Bounds from concavity in the ionic Hubbard model on the tetramerized chain at n = 1

Spin-½ electrons move on an infinite one-dimensional lattice with sites A, B, C and D in each cell. Each cell's bonds, with the far end's cell offset in brackets, are of four types:
  α (in tetramers): A–B, with t = 1
  β (in tetramers): B–C, with t = 1
  γ (in tetramers): C–D, with t = 1
  δ (between tetramers): D–A(1), with t = 0.3
Each site has two bonds.

  H = −Σ_bonds t T_ij + Σ_sites [(U/2) q_i² + ε q_i],

with T_ij = Σ_σ (c†_iσ c_jσ + h.c.) and q_i = n_i − 1. Here U = 6; ε = −0.5 on A and C; ε = 0.5 on B and D. There is n = 1 electron per site, and e is the ground-state energy per site. Let x = 0.3 be the hopping on the δ bonds. What do energy bounds at other values of x prove about w = ⟨∂H/∂x⟩ per site, in any ground state at x = 0.3?

Bounds on e and w are rounded outwards (lower ones down, upper ones up). Gaps come from the printed numbers.

Here w = −0.25⟨T_ij on δ bonds⟩, averaged over equivalent terms. The ground state at x = 0.3 is a trial state at any other x, so e(x) ≤ e(0.3) + (x − 0.3)w. A lower bound at a larger x therefore limits w from below, and one at a smaller x from above.

Lower bounds come from Anderson's argument. In a symmetry-averaged state equivalent terms have equal means, so one cell of H − μ Σ q_i has the same mean as any cluster operator h with the same total coefficient for each type of term. That mean is at least the lowest level of h over all particle numbers, or the sum of these if several clusters share h. The coefficients are optimized on the sites A0 B0 C0 D0 (I) and B0 C0 D0 A1 (II), and then on A0 B0 C0 D0 A1 B1 C1, there with T_ij and S_i·S_j allowed on further pairs (S_i the spin at i), in 1 s a point. Sites are named by position, so B1 is site B of cell 1. Upper bounds are from matrix-product states of bond dimension up to 56. The gap between the two is given relative to the energy that the upper bound gains over uncorrelated sites, filled at random so as to minimize just the on-site terms. These have energy 0.

At x = 0.3, with sites numbered from 1 as listed, the coefficients on four sites, at μ = 0.02, round to
  h on I = −T_12 − 0.78 T_23 − 0.25 T_34 + 2.78 q_1² + 3.03 q_2² + 1.57 q_3² − 0.1 q_4² − 0.49 q_1 + 0.48 q_2 − 0.27 q_3 + 0.01 q_4.
  h on II = −0.22 T_12 − 0.75 T_23 − 0.3 T_34 + 0.22 q_4² − 0.03 q_1² + 1.43 q_2² + 3.1 q_3² − 0.03 q_4 − 0.25 q_2 + 0.47 q_3.
With 0, 1, 2, … electrons the lowest levels are about 7.55, 3.48, 0.58, −0.995, −0.994, −0.984, 0.21, 2.78, 7.01 on I; 4.53, 1.46, −0.31, −0.559, −0.564, −0.564, −0.37, 1.10, 4.91 on II. The proved minima give e ≥ [−0.9950 − 0.5642]/4 = −0.3898. A separate certificate, not shown, has less rounded coefficients, and its own minima over all particle numbers give −0.3896.

At x = 0.6, the coefficients on four sites, at μ = 0.137, round to
  h on I = −T_12 − 0.817 T_23 − 0.214 T_34 + 2.384 q_1² + 3.047 q_2² + 1.499 q_3² − 0.08 q_4² − 0.492 q_1 + 0.359 q_2 − 0.315 q_3 + 0.005 q_4.
  h on II = −0.183 T_12 − 0.786 T_23 − 0.6 T_34 + 0.616 q_4² − 0.047 q_1² + 1.501 q_2² + 3.08 q_3² − 0.145 q_4 + 0.004 q_1 − 0.322 q_2 + 0.358 q_3.
The levels are about 7.29, 3.35, 0.52, −1.023, −1.023, −1.023, 0.01, 2.32, 6.41 on I; 5.25, 1.97, −0.01, −0.736, −0.736, −0.736, −0.28, 1.26, 5.04 on II. The proved minima give e ≥ [−1.0233 − 0.7364]/4 ≥ −0.4400.

The table's other lower bounds, including all those on 7 sites, come from separate certificates that are not shown. Unless stated otherwise, what follows uses the better lower bound in each row.
x | lower bound, 4 sites | lower bound, 7 sites | upper bound | gap
0 | −0.3651 | −0.3651 | – | –
0.075 | −0.3694 | −0.3655 | – | –
0.15 | −0.3747 | −0.3663 | −0.3660 | 0.082%
0.225 | −0.3813 | −0.3677 | – | –
0.3 | −0.3896 | −0.3698 | −0.3691 | 0.19%
0.45 | −0.4112 | −0.3759 | – | –
0.6 | −0.4400 | −0.3855 | −0.3829 | 0.68%
0.9 | −0.5145 | −0.4211 | – | –
1.2 | −0.6051 | −0.4863 | – | –

The chords from x = 0.3 are:
  to 0: w ≤ (−0.3691 + 0.3651)/0.3 ≤ −0.013
  to 0.075: w ≤ (−0.3691 + 0.3655)/0.225 ≤ −0.016
  to 0.15: w ≤ (−0.3691 + 0.3663)/0.15 ≤ −0.018
  to 0.225: w ≤ (−0.3691 + 0.3677)/0.075 ≤ −0.018
  to 0.45: w ≥ (−0.3759 + 0.3691)/0.15 ≥ −0.046
  to 0.6: w ≥ (−0.3855 + 0.3691)/0.3 ≥ −0.055
  to 0.9: w ≥ (−0.4211 + 0.3691)/0.6 ≥ −0.087
  to 1.2: w ≥ (−0.4863 + 0.3691)/0.9 ≥ −0.131
So −0.046 ≤ w ≤ −0.018, from x = 0.45 and 0.15. The trial state has −0.028 (uncertified). With four sites the range is −0.237 to −0.013.

At x = 0.15 the best chords go to 0.225 and 0.075: w ≥ (−0.3677 + 0.3660)/0.075 ≥ −0.023 and w ≤ (−0.3660 + 0.3655)/0.075 ≤ −0.006, against −0.013 in the trial state.
At x = 0.6 the best chords go to 0.9 and 0.45: w ≥ (−0.4211 + 0.3829)/0.3 ≥ −0.128 and w ≤ (−0.3829 + 0.3759)/0.15 ≤ −0.046, against −0.067 in the trial state.
Thus w falls by at least 0.023 from x = 0.15 to 0.6. Concavity also fills in the table: e(0.375) is at least the average of −0.3698 and −0.3759, so at least −0.3729, and at most −0.3691 + 0.075 × (−0.018) ≤ −0.3704.